Ground-state bootstrap of a soft mode with two components

On the whole of ℝ², with ħ = 1, H = ½(p_x² + p_y²) + V and
  V = 0.25(x² + y²) − 0.1(x² + y²)² + 0.5x²y² + 0.1(x² + y²)³ − 0.5x².
Bound the ground energy E₀ on both sides.

Bounds, including derived ones, are rounded outwards (lower ones down, upper ones up). Widths and growth factors come from the printed numbers, and keep two significant digits.

Expanded, V = 0.1x⁶ + 0.3x⁴y² + 0.3x²y⁴ + 0.1y⁶ − 0.1x⁴ + 0.3x²y² − 0.1y⁴ − 0.25x² + 0.25y². The ground state is invariant under y → −y and x → −x. The partial derivatives of V are
  V_x = 0.6x⁵ + 1.2x³y² + 0.6xy⁴ − 0.4x³ + 0.6xy² − 0.5x
  V_y = 0.6x⁴y + 1.2x²y³ + 0.6y⁵ + 0.6x²y − 0.4y³ + 0.5y
Stationarity, ⟨[H, O]⟩ = 0, gives
  O = xp_x: ⟨p_x²⟩ = 0.6⟨x⁶⟩ + 1.2⟨x⁴y²⟩ + 0.6⟨x²y⁴⟩ − 0.4⟨x⁴⟩ + 0.6⟨x²y²⟩ − 0.5⟨x²⟩
  O = yp_y: ⟨p_y²⟩ = 0.6⟨x⁴y²⟩ + 1.2⟨x²y⁴⟩ + 0.6⟨y⁶⟩ + 0.6⟨x²y²⟩ − 0.4⟨y⁴⟩ + 0.5⟨y²⟩
So E₀ = ⟨ε⟩, with ε = 0.4x⁶ + 1.2x⁴y² + 1.2x²y⁴ + 0.4y⁶ − 0.3x⁴ + 0.9x²y² − 0.3y⁴ − 0.5x² + 0.5y².

Every state has ⟨O†O⟩ ≥ 0, and the ground state also has ⟨O†[H, O]⟩ ≥ 0, as O cannot lower its energy. For O = ∂_x + W, with a polynomial W, these are ⟨P⟩ ≥ 0 and ⟨N⟩ ≥ 0, where
  P = xV_x + W² − W_x, N = ½V_xx − 2WV_x + 0.5|∇W|², and likewise in the other variables.

From below:
  O = ∂_x + 0.47x + 0.26x³ + 0.52xy²: P₁ = 0.6676x⁶ + 1.4704x⁴y² + 0.8704x²y⁴ − 0.1556x⁴ + 1.0888x²y² − 1.0591x² − 0.52y² − 0.47
  O = ∂_y + y + 0.32x²y + 0.14y³: P₂ = 0.7024x⁴y² + 1.2896x²y⁴ + 0.6196y⁶ + 1.24x²y² − 0.12y⁴ − 0.32x² + 1.08y² − 1
  ε − 0.49P₁ − 0.52P₂ = 0.072876x⁶ + 0.114256x⁴y² + 0.102912x²y⁴ + 0.077808y⁶ − 0.223756x⁴ − 0.278312x²y² − 0.2376y⁴ + 0.185359x² + 0.1932y² + 0.7503
This equals 0.7503 + Σ vᵀGv, where the positive pivots of G's Gaussian elimination show that it is a sum of squares:
  v = (xy², x³, x), G = [0.042912, 0.042128, −0.079156; 0.042128, 0.072876, −0.111878; −0.079156, −0.111878, 0.185359], pivots ≈ 0.043, 0.032, 0.0023
  v = (y³, x²y, y), G = [0.077808, 0.03, −0.1188; 0.03, 0.03, −0.06; −0.1188, −0.06, 0.1932], pivots ≈ 0.078, 0.018, 8.8×10⁻⁴
Hence E₀ ≥ 0.7503.

From above:
  O = ∂_x − 3.7x + 2.2x³ + 1.7xy²: P₃ = 5.44x⁶ + 8.68x⁴y² + 3.49x²y⁴ − 16.68x⁴ − 11.98x²y² + 6.59x² − 1.7y² + 3.7
  O = ∂_x + 1.9x: N₄ = −2.28x⁶ − 4.56x⁴y² − 2.28x²y⁴ + 3.02x⁴ − 0.48x²y² + 0.3y⁴ + 1.3x² + 0.3y² + 1.555
  O = ∂_y − 1.2y + 2x²y + 1.2y³: P₅ = 4.6x⁴y² + 6x²y⁴ + 2.04y⁶ − 4.2x²y² − 3.28y⁴ − 2x² − 1.66y² + 1.2
  O = ∂_y + 2y: N₆ = −2.4x⁴y² − 4.8x²y⁴ − 2.4y⁶ + 0.3x⁴ − 0.6x²y² + 3.1y⁴ + 0.3x² − 2.6y² + 2.25
  −ε − 0.026P₃ − 0.25N₄ − 0.088P₅ − 0.28N₆ = 0.02856x⁶ − 0.01848x⁴y² + 0.09526x²y⁴ + 0.09248y⁶ − 0.10532x⁴ + 0.06908x²y² − 0.35436y⁴ + 0.09566x² + 0.34328y² − 1.22055
This equals −1.25 + Σ vᵀGv:
  v = (x², 1), G = [0.00468, −0.00717; −0.00717, 0.02945], pivots ≈ 0.0047, 0.018
  v = (xy², x³, x), G = [0.09526, −0.00924, 0.03454; −0.00924, 0.02856, −0.055; 0.03454, −0.055, 0.11], pivots ≈ 0.095, 0.028, 0.0010
  v = (y³, y), G = [0.09248, −0.17718; −0.17718, 0.34328], pivots ≈ 0.092, 0.0038
Hence E₀ ≤ 1.25.

Give weight 1 to x and y and weight 3 to each momentum. Both conditions, for all O up to a total weight, and stationarity, for products of two such O, form a semidefinite program in the moments. Its least and greatest ⟨H⟩ bound E₀, and its duals are checked exactly. The width between the bounds is relative to the zero-point energy, E₀ − min V ≈ 1.09.

constraints | free moments | lower | upper | width | seconds
⟨V⟩ with position moments only | 9 | −0.2744 | none | — | 0.02
weight 3, without ⟨O†[H, O]⟩ ≥ 0 | 9 | 0.760 | none | — | 0.03
weight 3 (12 operators) | 12 | 0.760 | 1.205 | 0.41 | 0.06
weight 4 (21 operators) | 21 | 0.787 | 0.830 | 0.039 | 0.1
weight 5 (33 operators) | 31 | 0.80997 | 0.8131 | 0.0029 | 0.2
weight 6 (51 operators) | 42 | 0.810800 | 0.810946 | 1.3×10⁻⁴ | 0.3
weight 7 (75 operators) | 57 | 0.81085925 | 0.81085949 | 2.2×10⁻⁷ | 0.9

Trial states give E₀ ≤ 0.832 (Hartree product) and E₀ ≤ 0.81085935 (44 oscillator states a variable). The bootstrap's upper bound passes the first at weight 4.

With constraints left out at weight 5, each bound's distance from the opposite end of the best interval, [0.81085925, 0.81085935], grows by the factor in brackets:

restriction | lower | upper
momenta appear in no product | 0.8046 (×7.0) | 1.151 (×150)
no O above weight 3 mixes variables | 0.8019 (×10) | 0.958 (×66)
⟨O†[H, O]⟩ ≥ 0 only to weight 4, stationarity kept | 0.80997 (×1.0) | 0.825 (×6.3)
no O of weight 5 acts on x | 0.794 (×19) | 0.827 (×7.2)
no O of weight 5 acts on y | 0.799 (×13) | 0.826 (×6.8)

The same constraints bound other means. The further columns are uncertified.

mean of | certified at weight 5 | a loose optimum at weight 3, without ⟨O†[H, O]⟩ ≥ 0 | Hartree product state
x² | [0.4867, 0.4935] | 0.4848 | 0.47
y² | [0.3603, 0.3631] | 0.37 | 0.35
x²y² | [0.1476, 0.1501] | 0.16 | 0.16
x⁴ | [0.611, 0.624] | 0.7204 | 0.57
p_x² | [0.5559, 0.5598] | 0.52 | 0.57

The loose optimum has ⟨x⁴⟩/⟨x²⟩² = 3.07, while the true ratio is in [2.50, 2.64]. The covariance of x² and y² is in [−0.0316, −0.0252], so they are anticorrelated. The harmonic approximation min V + ½Σω, with min V ≈ −0.274 and ω ≈ 1.52, 1.74, gives 1.356, which is provably too high.